Lattice gas on the bcc lattice, with a hard core, V₄ and V₅

The infinite bcc lattice consists of the integer points (x, y, z) with all three coordinates even or all odd, with metric R² = x² + y² + z². Each site has an occupation n = 0 or 1, and H = Σ V nᵢnⱼ, counting each pair once, with couplings labelled by symmetry class. No two particles may form a pair of class 1, 2 or 3.

class | R² | example | pairs per site
1 | 3 | (0,0,0) to (1,1,1) | 4
2 | 4 | (0,0,0) to (2,0,0) | 3
3 | 8 | (0,0,0) to (2,2,0) | 6
4 | 11 | (0,0,0) to (3,1,1) | 12
5 | 12 | (0,0,0) to (2,2,2) | 4

Bound the least energy per site E₀ at each density θ from 0 to close packing, for (V₄, V₅) = (−5, 1), (5, 2), (1, 1) and (4, 3).

With spatial averages θ = ⟨n⟩ and P = ⟨nᵢnⱼ⟩, the energy per site is E = 12V₄P₄ + 4V₅P₅. An inequality that holds in every state of a small cluster can be averaged over all the cluster's symmetry images. That makes it a linear constraint on these moments in any configuration, periodic or not. Below, a, b, c, … are the values on a cluster's sites, in order, and brackets give the classes of their pairs. Coexisting domains of two structures attain the chord between their points (θ, E). Kanamori's method proves a chord to be E₀ by writing E minus the chord as a sum of nonnegative terms.

For (−5, 1), E = −60P₄ + 4P₅. A search of periodic cells suggests these structures, with moments (θ, P₄, P₅):
I: the empty lattice; (0, 0, 0); E = 0
II: particles only where 4x − y + 2z ≡ 0 mod 9 (9-site cell, space group R-3); (1/9, 1/36, 0); E = −5/3
III: particles only where 2x − y + 5z ≡ 0 mod 16 (8-site cell, space group C2/m); (1/8, 1/32, 1/32); E = −7/4

On the 5-site cluster a (0,0,0), b (2,0,0), c (0,2,0), d (2,2,0), e (1,1,3) [ab, ac, ad, bc, bd, cd excluded; ae, be, ce, de in class 4], the integer N = a+b+c+d−e has ⟨N⟩ = 3θ and ⟨N²⟩ = 5θ − 8P₄, so N(N−1) ≥ 0 gives L₁ = θ − 4P₄ ≥ 0.
Chord I–II is exact, as E + 15θ = 15L₁ + 4P₅ ≥ 0.
On the 9-site cluster a (0,0,0), b (2,0,0), c (0,2,0), d (2,2,0), e (1,1,1), f (0,0,2), g (2,0,2), k (0,2,2), l (2,2,2) [ab, ac, ad, ae, af, ag, ak, bc, bd, be, bf, bg, bl, cd, ce, cf, ck, cl, de, dg, dk, dl, ef, eg, ek, el, fg, fk, fl, gk, gl, kl excluded; al, bk, cg, df in 5], N = a+b+c+d+e+f+g+k+l has ⟨N⟩ = 9θ and ⟨N²⟩ = 9θ + 8P₅, so (N−1)(N−2) ≥ 0 gives L₂ = 1 − 9θ + 4P₅ ≥ 0.
Chord II–III is exact, as E − (−6θ − 1) = 15L₁ + L₂ ≥ 0.
On a (−1,−1,−1), b (2,0,0), c (0,2,0), d (1,1,1), e (0,0,2) [bc, bd, be, cd, ce, de excluded; ab, ac, ae in 4; ad in 5], N = b+c+d+e−a has ⟨N⟩ = 3θ and ⟨N²⟩ = 5θ − 6P₄ − 2P₅, so N(N−1) ≥ 0 gives L₃ = θ − 3P₄ − P₅ ≥ 0.
On a (1,1,−1), b (0,0,0), c (2,0,0), d (0,2,0), e (2,2,0), f (1,−1,1), g (−1,1,1), k (1,1,1), l (0,0,2), m (2,0,2), o (0,2,2) [43 pairs excluded; al, am, ao, cg, df, ef, eg, fo, gm in 4; co, dm, el in 5], N = a+b+c+d+e+f+g+k+l+m+o has ⟨N⟩ = 11θ and ⟨N²⟩ = 11θ + 18P₄ + 6P₅, so (N−1)(N−2) ≥ 0 gives L₄ = 1 − 11θ + 9P₄ + 3P₅ ≥ 0.
Also 1/8 − θ = (3/8)L₃ + (1/8)L₄, so III is close-packed.

So at chemical potential μ the ground state has θ = 1/9 for −15 < μ < −6. A linear program at fixed θ also bounds E₀, starting from the range that the one-site moment leaves each term alone (Fréchet's inequalities). The table gives its bound at the θ of II and III as larger clusters are admitted, and the worst gap there, relative to |E| = 7/4 of III.

θ | 1/9 | 1/8 | gap
each term alone (Fréchet) | −20/3 | −15/2 | 329%
plus L on ≤ 5 sites | −5/3 | −15/8 | 7.1%
plus L on ≤ 9 sites | −5/3 | −7/4 | 0
plus L on ≤ 11 sites | −5/3 | −7/4 | 0

For (5, 2), E = 60P₄ + 8P₅. The candidates are:
I: θ = 0, E = 0
IV: particles only where 6x + 5y + 3z ≡ 0 mod 15 (15-site cell, space group I4/m); (1/15, 0, 0); E = 0
V: particles only at (0,0,0), with periods (2,2,2), (2,−2,2), (−2,2,2) (8-site cell, space group Im-3m); (1/8, 0, 1/8); E = 1

Chord I–IV is exact, as E = 60P₄ + 8P₅ ≥ 0.
On a (0,0,−2), b (1,−1,−1), c (−1,1,−1), d (1,1,−1), e (0,−2,0), f (−2,0,0), g (0,0,0), k (2,0,0), l (0,2,0), m (2,2,0), o (−1,−1,1), p (1,−1,1), r (−1,1,1), s (1,1,1), t (3,1,1), u (1,3,1), v (0,0,2), w (2,0,2), β (0,2,2), γ (2,2,2), ζ (1,1,3), add these lines, whose means follow the arrows:
  −(b + c + d + g + k + l + m + o + p + r + s + v + w + β + γ) → −15θ
  ao + ap + ar + bf + bl + bm + bv + bw + ce + ck + cm + cv + cβ + de + df + dv + dw + dβ + dγ + er + fp + ko + kr + ku + kζ + lo + lp + lt + lζ + mp + mr + mζ + ow + oβ + pβ + pγ + rw + rγ + tv + tβ + uv + uw → 42P₄
  br + cp + do + gγ + kβ + lw + mv → 7P₅
  bβ + bγ + cw + cγ + mo + oγ − (at + au + et + eζ + fu + fζ) → 0, in a further class 7, with R² = 19
Over 230 allowed states the least sum is −1, so L₅ = 1 − 15θ + 42P₄ + 7P₅ ≥ 0.
Chord IV–V is exact, as E − ((120/7)θ − 8/7) = (8/7)L₅ + 12P₄ ≥ 0.
So θ = 1/15 for 0 < μ < 120/7.

For (1, 1), E = 12P₄ + 4P₅. The candidates are:
I: θ = 0, E = 0
IV: θ = 1/15, E = 0
VI: particles only at (0,0,0), with periods (1,1,3), (4,0,0), (0,4,0) (12-site cell, space group C2/m); (1/12, 1/144, 0); E = 1/12
VII: particles only where 2x − 5y + z ≡ 0 mod 20 (10-site cell, space group P-1); (1/10, 1/60, 0); E = 1/5
V: θ = 1/8, E = 1/2

Chord I–IV is exact, as E = 12P₄ + 4P₅ ≥ 0.
On a (0,0,−2), b (−1,−1,−1), c (1,−1,−1), d (−1,1,−1), e (1,1,−1), f (0,−2,0), g (−2,0,0), k (0,0,0), l (2,0,0), m (−2,2,0), o (0,2,0), p (2,2,0), r (−1,−1,1), s (1,−1,1), t (−1,1,1), u (1,1,1), v (−2,0,2), w (0,0,2), β (2,0,2), γ (−2,2,2), ζ (0,2,2), η (2,2,2), add:
  −(m + p + v + β) − 2(a + f) − 3(g + l) − 4(b + c + ζ) − 6(d + e + k + o + r + s + t + u + w) → −80θ
  6(dw + ew + or + os) + 4(bo + bw + co + cw + dζ + eζ + rζ + sζ) + 3(bm + bv + cp + cβ + dl + dv + eg + eβ + gs + gu + lr + lt + mr + ps) + 2(ar + as + at + au + df + ef + ft + fu) + bl + cg + dp + em + mu + pt + rβ + sv + tβ + uv → 124P₄
  6(bu + ct + ds + er) + 2(gζ + lζ + mw + ov + oβ + pw) → 36P₅
  2(aw + fo) − 2(mp + vβ) → 0, in a further class 6, with R² = 16
  2(bζ + cζ) + dβ + ev + ms + pr − (bp + bβ + cm + cv) − 2(bγ + cη) → 0, in class 7
  2(mη + pγ + vη + βγ) − 2(gp + gβ + lm + lv) → 0, in a further class 8, with R² = 20
  2(gη + lγ) − 2(mβ + pv) → 0, in a further class 9, with R² = 24
Over 325 allowed states the least sum is −6, so L₆ = 3 − 40θ + 62P₄ + 18P₅ ≥ 0.
On a (0,0,−2), b (2,0,−2), c (0,2,−2), d (2,2,−2), e (−1,−1,−1), f (1,−1,−1), g (−1,1,−1), k (1,1,−1), l (3,1,−1), m (1,3,−1), o (0,−2,0), p (−2,0,0), r (0,0,0), s (2,0,0), t (0,2,0), u (2,2,0), v (−1,−1,1), w (1,−1,1), β (−1,1,1), γ (1,1,1), ζ (3,1,1), η (1,3,1), κ (0,0,2), ξ (2,0,2), π (0,2,2), ρ (2,2,2), add:
  −5(a + κ) − 6u − 8(e + f + g + k + o + p + r + s + t + v + w + β + γ) → −120θ
  8(aw + aβ + es + et + fp + ft + fκ + go + gs + gκ + ko + kp + oβ + oγ + pw + pγ + sv + sβ + tv + tw) + 6(be + bg + ce + cf + df + dg + fu + gu + uw + uβ + vξ + vπ + wπ + wρ + βξ + βρ) + 5(av + aγ + eκ + kκ) + 3(al + am + bm + bw + cl + cβ + fξ + gπ + ζκ + ζπ + ηκ + ηξ) → 312P₄
  8(eγ + fβ + gw + kv) + 3(au + bo + bt + cp + cs + dr + oξ + pπ + rρ + sπ + tξ + uκ) → 68P₅
  8(ot + ps) + 2aκ − 6(bξ + cπ + dρ) → 0, in class 6
  6(de + eu + uv + vρ) − 3(aζ + aη + bη + cζ + lκ + lπ + mκ + mξ) → 0, in class 7
  6(ou + pu) + 3(bp + co + el + em + oπ + pξ + vζ + vη) − 3(aξ + aπ + bκ + cκ) − 6(bρ + cρ + dξ + dπ) → 0, in class 8
  3(do + dp + oρ + pρ) − 3(aρ + bπ + cξ + dκ) → 0, in class 9
Over 831 allowed states the least sum is −8, so L₇ = 2 − 30θ + 78P₄ + 17P₅ ≥ 0.
Chord IV–VI is not proved: E − (5θ − 43/126) = (1/42)L₆ + (17/126)L₇ + (23/18)P₅ ≥ 0 falls 1/126 short.
Chord VI–VII is not proved: E − (7θ − 65/126) = (31/210)L₆ + (23/630)L₇ + (13/18)P₅ ≥ 0 falls 1/63 short, at moments (11/126, 1/126, 0) for which no structure was found.
On a (1,1,−1), b (0,0,0), c (2,0,0), d (0,2,0), e (2,2,0), f (1,−1,1), g (−1,1,1), k (1,1,1), l (0,0,2), m (2,0,2), o (0,2,2), p (2,2,2) [50 pairs excluded; al, am, ao, ap, cg, df, ef, eg, fo, fp, gm, gp in 4; bp, co, dm, el in 5], N = a+b+c+d+e+f+g+k+l+m+o+p has ⟨N⟩ = 12θ and ⟨N²⟩ = 12θ + 24P₄ + 8P₅, so (N−1)(N−2) ≥ 0 gives L₈ = 1 − 12θ + 12P₄ + 4P₅ ≥ 0.
Chord VII–V is exact, as E − (12θ − 1) = L₈ ≥ 0.

For (4, 3), E = 48P₄ + 12P₅. The candidates are:
I: θ = 0, E = 0
IV: θ = 1/15, E = 0
VI: θ = 1/12, E = 1/3
VIII: particles only at (0,0,0), (0,0,4), with periods (3,3,1), (1,−3,3), (−3,1,3) (20-site cell, space group R-3m); (1/10, 1/80, 1/80); E = 3/4
V: θ = 1/8, E = 3/2

Chord I–IV is exact, as E = 48P₄ + 12P₅ ≥ 0.
Chord IV–VI is not proved: E − (20θ − 86/63) = (2/21)L₆ + (34/63)L₇ + (10/9)P₅ ≥ 0 falls 2/63 short.
On a cluster of 25 sites, optimized weights (not listed), checked on all 710 allowed states, give L₉ = 2 − 27θ + 45P₄ + 11P₅ ≥ 0.
Chord VI–VIII is not proved: E − (25θ − 227/126) = (19/84)L₇ + (85/126)L₉ + (185/252)P₅ ≥ 0 falls 13/252 short, at moments (11/126, 1/126, 0) for which no structure was found.
Chord VIII–V is exact, as E − (30θ − 9/4) = (1/4)L₈ + L₉ ≥ 0.

The searches whose results were kept took 1 s, with candidate clusters and inequalities already listed.